The mean square radius and mean inverse square radius of a particle in an exponential well, for l = 1

One particle moves in the 3D continuum with H = −½∇² + V, where V = −12 exp(−r). Its lowest state with angular momentum l = 1 is ψ, with energy E₀. Enclose the mean square radius ⟨r²⟩ and the mean inverse square radius ⟨1/r²⟩, using trial functions that are r exp(−κr) times a polynomial of n terms. Bounds are rounded outwards. Widths are taken from the printed bounds; other table entries, intermediate steps and diagnostics use unrounded values.

The bound τ is rounded up, except where it multiplies another number. The table's energies E and the margin after “within” are rounded up too.

Since r exp(−r) ≤ 1/e < 3/8, V ≥ −9/(2r), and the second l = 1 level is at least that Coulomb problem's, β = −9/8.

Take the radial trial function φ = (1 + 3r)g, with g = r exp(−8r/3). Averages over the density g²r² are [rᵏ exp(−μr)] = (131072/729)(k + 4)!/(16/3 + μ)^(k + 5). Hφ = hg, with h = −2/(3r) + 184/9 − 32r/3 + (−12 − 36r) exp(−r). The squared norm is 1 + 45/8 + 1215/128 = 2063/128, while [(1 + 3r)h] ≈ −8/9 + 166/9 + 95/2 − 135/4 − 5.081748 − 24.07144 − 34.20678 ≈ −32.0544 and [h²] ≈ 64.2492. So E ≈ −1.9888, which before rounding leaves the variance σ² ≈ 0.030917. By Temple and Eckart, φ's angle to ψ has tan θ ≤ τ = σ/(β − E) = 0.17583/0.86383 ≈ 0.204.

A small angle alone does not bound an unbounded A. But expanding ⟨ψ|A|φ⟩ about either state shows that their means differ by at most τ(Δ + Δ_ψ), where Δ and Δ_ψ are the standard deviations of A in φ and ψ. For A = r², φ has ⟨A⟩ = 114885/66016 ≈ 1.740 and ⟨A²⟩ ≈ 5.1020, so Δ = 1.440. The gap limits ψ's spread: Aψ's excited part has the energy ½⟨A′²⟩, so Δ_ψ² ≤ ⟨A′²⟩/(2(β − E)) = 2.315⟨r²⟩. The unknown X = ⟨r²⟩ then obeys X ≤ 2.033 + 0.3097√X, so X ≤ 2.526. From below, A ≥ 0 is enough (Weinhold): ⟨A⟩ ≥ ⟨ψ|A|φ⟩²/1.740 ≥ (1.740 − 0.2035×1.440)²/(1.740(1 + τ²)) ≈ 1.155.

For A = 1/r², Hardy's inequality for l = 1 gives A ≤ 8T/9. For l = 1, the kinetic energy T obeys T/2 − 9/(2r) ≥ −81/16, so T ≤ 2(H + 81/16). The error δ = φ − ψ cos θ has ‖δ‖² ≤ τ²/(1 + τ²) = 0.0398 and, by Temple, ⟨δ|H − E₀|δ⟩ = E − E₀ ≤ σ²/(β − E) = 0.0358. So ⟨δ|T|δ⟩ ≤ 2(0.0358 + 0.0398×3.074) ≈ 0.317. In φ, ⟨A⟩ = 66944/55701 ≈ 1.202, and since √⟨A⟩ is a norm, cos θ √⟨A⟩ in ψ is within 0.531 of 1.096. That gives [0.32, 2.76].

Each row takes the round κ with the least τ, in a range set by a numerical estimate of ⟨r⟩, with round coefficients up to n = 2 and Ritz vectors beyond, all evaluated in exact rationals. The times leave out the search:
n | κ | ms | E | σ | τ | ⟨r²⟩ in φ | in ψ | ⟨1/r²⟩ in φ | in ψ
1 | 7/4 | 0.5 | −1.88428 | 0.715 | 0.942 | 2.449 | [0.01, 9.24] | 1.021 | [0.0, 16.7]
2 | 8/3 | 0.7 | −1.98883 | 0.176 | 0.204 | 1.740 | [1.15, 2.53] | 1.202 | [0.32, 2.76]
3 | 10/3 | 2 | −1.99272 | 0.101 | 0.117 | 1.593 | [1.30, 1.99] | 1.228 | [0.64, 2.03]
4 | 10/3 | 2 | −1.99348 | 0.0670 | 0.0772 | 1.624 | [1.42, 1.89] | 1.220 | [0.81, 1.73]
6 | 10/3 | 4 | −1.99374 | 0.00438 | 0.00504 | 1.634 | [1.620, 1.651] | 1.220 | [1.190, 1.250]
8 | 10/3 | 6 | −1.99374 | 0.000210 | 0.000242 | 1.6337 | [1.6330, 1.6345] | 1.2198 | [1.2183, 1.2213]
12 | 11/3 | 15 | −1.99374 | 1.53×10⁻⁵ | 1.77×10⁻⁵ | 1.63369 | [1.63364, 1.63375] | 1.21981 | [1.21970, 1.21992]

The last intervals are 0.0067% and 0.018% of their middles wide. Finite differences (uncertified) give ⟨r²⟩ = 1.634 and ⟨1/r²⟩ = 1.220, and the rest of the spectrum from −0.274, so β keeps 51% of the gap. The worked φ's true tan θ is 0.042, against 0.21. For ⟨r²⟩, the true Δ_ψ is 1.31, against the last row's bound of 1.94.